Two proposed lower bounds for masses 1, 1 and 4 and charges −1, −1 and 2

In the 3D continuum (ħ = 1), three particles with masses 1, 1 and 4 and charges −1, −1 and 2 have
H = p₁²/2 + p₂²/2 + p₃²/8 + 1/r₁₂ − 2/r₁₃ − 2/r₂₃.
E is the bottom of the spectrum at zero total momentum, with no exchange symmetry imposed.
Test these claims.
(a) Give each attracted particle half of p₃²/8, for reduced masses 8/9 and 8/9, and drop the repulsion: E ≥ −(8/9)·2²/2 − (8/9)·2²/2.
(b) Particle 1 has at least −1.6, and screens particle 2's attraction from 2 to 1, so E ≥ −1.6 − 0.8·1²/2.

Final and intermediate bounds are rounded outwards (lower ones down, upper ones up), with their coefficients rounded in the safe direction. Gaps come from the printed bounds.

1. A trial state. Any state's mean energy bounds E from above. Put r₁₂ = x + y, r₁₃ = x + z, r₂₃ = y + z, with volume r₁₂r₁₃r₂₃ dx dy dz. For the weight exp(−αx − βy − γz), let Π = αβγ. In units of 1/Π³, the overlap (the integral of 1) is 2(α + β + γ)(αβ + αγ + βγ) − 4Π, and the integral of 1/r₁₂ is 2α²β² + (α + β + γ)Π. By parts, ψ = e^(−F) has ⟨p²⟩ = ⟨∇²F⟩/2. Between two exponentials with exponents a, b and a′, b′ at a particle, its p² gives (a + b)(a′ + b′) − (ab′ + a′b)(1 − cos θ), with θ the angle there, and the integral of 1 − cos θ₁ is 4α²(β + γ). Take ψ = φ + χ, with φ = exp(−2r₁₃ − r₂₃) and χ = exp(−r₁₃ − 2r₂₃).
φ² has (α, β, γ) = (4, 2, 6), Π = 48 and overlap 2·12·44 − 4·48 = 864. 1/r₁₂ gives 2·8² + 576 = 704, 1/r₁₃ gives 2·24² + 576 = 1728 and 1/r₂₃ gives 2·12² + 576 = 864.
Then p₁² gives 2·1728 = 3456, p₂² gives 864 and p₃² gives 2·1728 + 864 = 4320. The kinetic energy is (1/2)·3456 + (1/2)·864 + (1/8)·4320 = 2700 and the net attraction is −704 + 2·1728 + 2·864 = 4480.
φχ has (α, β, γ) = (3, 3, 6), Π = 54 and overlap 2·12·45 − 4·54 = 864. 1/r₁₂ gives 2·9² + 648 = 810, 1/r₁₃ gives 2·18² + 648 = 1296 and 1/r₂₃ gives 2·18² + 648 = 1296. The three 1 − cos θ give 324, 324 and 864.
Then p₁² gives 2·864 = 1728, p₂² gives 2·864 = 1728 and p₃² gives 9·864 − 5·864 = 3456. The kinetic energy is (1/2)·1728 + (1/2)·1728 + (1/8)·3456 = 2160 and the net attraction is −810 + 2·1296 + 2·1296 = 4374.
χ² mirrors φ², so φχ counts with the relative weight (8/9)³ = 512/729. The sums are about 1470.81 for the norm, 4217.04 for the kinetic energy and 7552 for the attraction.
Multiplying the exponents by λ gives ⟨H⟩ ≤ 2.8672λ² − 5.1345λ. At λ ≈ 0.8954, E ≤ −5.1345²/(4·2.8672) ≤ −2.298.

2. A bound that holds. Dropping p₃²/8 leaves the masses 1 and 1 around a fixed centre. Without 1/r₁₂ the ground state is exp(−2r₁₃ − 2r₂₃), at −2 − 2 = −4, and the next level is 3/2 higher. The bare ground state has ⟨r₁₂⟩ = 35/(16·2) = 35/32, so by Cauchy–Schwarz 1/r₁₂ is at least 1/(35/32) times its projector. That lifts this one state and leaves the next level where it is.
E ≥ −4 + min(1/(35/32), 3/2) = −108/35 ≥ −3.086.

3. The claims.
(a) comes to −3.556 (rounded down), and is sound. The two atoms don't commute, but a sum of operators is at least the sum of their minima.
(b) comes to −2, and is false: the trial state lies at least 0.298 below it. By Newton's theorem 1/r₂₃ is the most that a spherical cloud can repel, so this is an upper bound.

Result: −3.086 ≤ E ≤ −2.298. Relative to the trial state's total binding, 2.298, the gaps are 34.3% (Bazley) and 54.7% (claim (a)).